A one-dimensional cluster A₂B with contact forces

The real line holds two bosons A of mass 1 and one particle B of mass 9. H = Σpᵢ²/2mᵢ + Σgᵢⱼδ(xᵢ − xⱼ) over three pairs (ħ = 1), where g(AA) = 2 and g(AB) = −1. Is A₂B stable, and where is the bottom E of its spectrum?

Decimal bounds, including those on the margin of stability, are rounded outwards (lower ones down, upper ones up). Percentages come from the printed bounds.

A pair of reduced mass μ has the cusp exp(−κ|x|), with κ = −μg: κ(AA) = −2 × 1/2 = −1 and κ(AB) = 1 × 9/10 = 9/10. So AB is bound at −½ × 9/10 × 1 = −9/20.

Hall–Post: the internal kinetic energy is the sum of the pairs' relative ones with weights (mᵢ + mⱼ)/11, and each weight divides that pair's energy. Dropping the AA repulsion leaves E ≥ −2 × (9/20)/(10/11) = −99/100 = −0.9900.

Barta: E is at least the least Hψ/ψ of any positive ψ. The product ψ of the three cusps cancels every δ, and decays in each gap at the rate a = Σκ of the pairs spanning it. With vᵢ = −∂ᵢ ln ψ/mᵢ, the two orderings up to reflection have
ordering | a | v | Hψ/ψ = −Σ½mv²
AAB | −1/10, 9/5 | 1/10, −19/10, 1/5 | −1/200 − 361/200 − 9/50 = −199/100
ABA | −1/10, −1/10 | 1/10, 0, −1/10 | −1/200 − 1/200 = −1/100
The least value, in AAB, proves E ≥ −199/100 = −1.9900. The rate between A and AB is −1/10, so ψ is not normalizable and is no trial state.

The v need not be a gradient. Squaring ∂ᵢ + mᵢvᵢ proves E ≥ −max Σ½mv² whenever the separation speeds of two neighbours, before and after their exchange, add up to at least −2g: −4 for AA and 2 for AB. The optimum rounds to this, with v reversed and negated in mirror images.
ordering | v | Σ½mv²
AAB | 0, −1.08, 0.12 | 0.648
ABA | −0.8, 0, 0.8 | 0.64
In AAB, for instance, AA has 2 × (−1.08) = −2.16 and AB has 1.2 + 0.8 = 2 with ABA. Hence E ≥ −0.648.

For an upper bound, let the rate in a gap depend freely on the two groups that it separates: a = 0.38 for A–AB and 1.5 for B–A₂.
ordering | probability | v | Σ½mv² | contacts Σga
AAB | 0.3363 | −0.38, −1.12, 1/6 | 0.8244 | 0.76 − 1.5 = −0.74
ABA | 0.6637 | −0.38, 0, 0.38 | 0.1444 | −0.38 − 0.38 = −0.76
The unrounded entries give E ≤ −0.3802, and sums of 3, 8 and 24 such functions, with identical particles told apart and then symmetrized, give −0.4530, −0.4680 and −0.4694 (0.74 s).

Against E ≤ −0.4694, relative gaps are 111% for Hall–Post, 324% for Barta and 37% for the unrounded v, whose bound is −0.6448 (7 ms). Dropping the AA repulsion lowers that to −0.903. Uncertified, the optimum's multipliers (and the trial state) give probability 0.401 (0.540) to ABA and 0.599 (0.460) to AAB, while ⟨δ⟩ is under 0.01 (0.05) for AA and 0.64 (0.52) for AB.

Thresholds are −9/20 for A + AB and 0 for B + A₂. So A₂B is stable, by at least 0.0194 and at most 0.1948, against A + AB.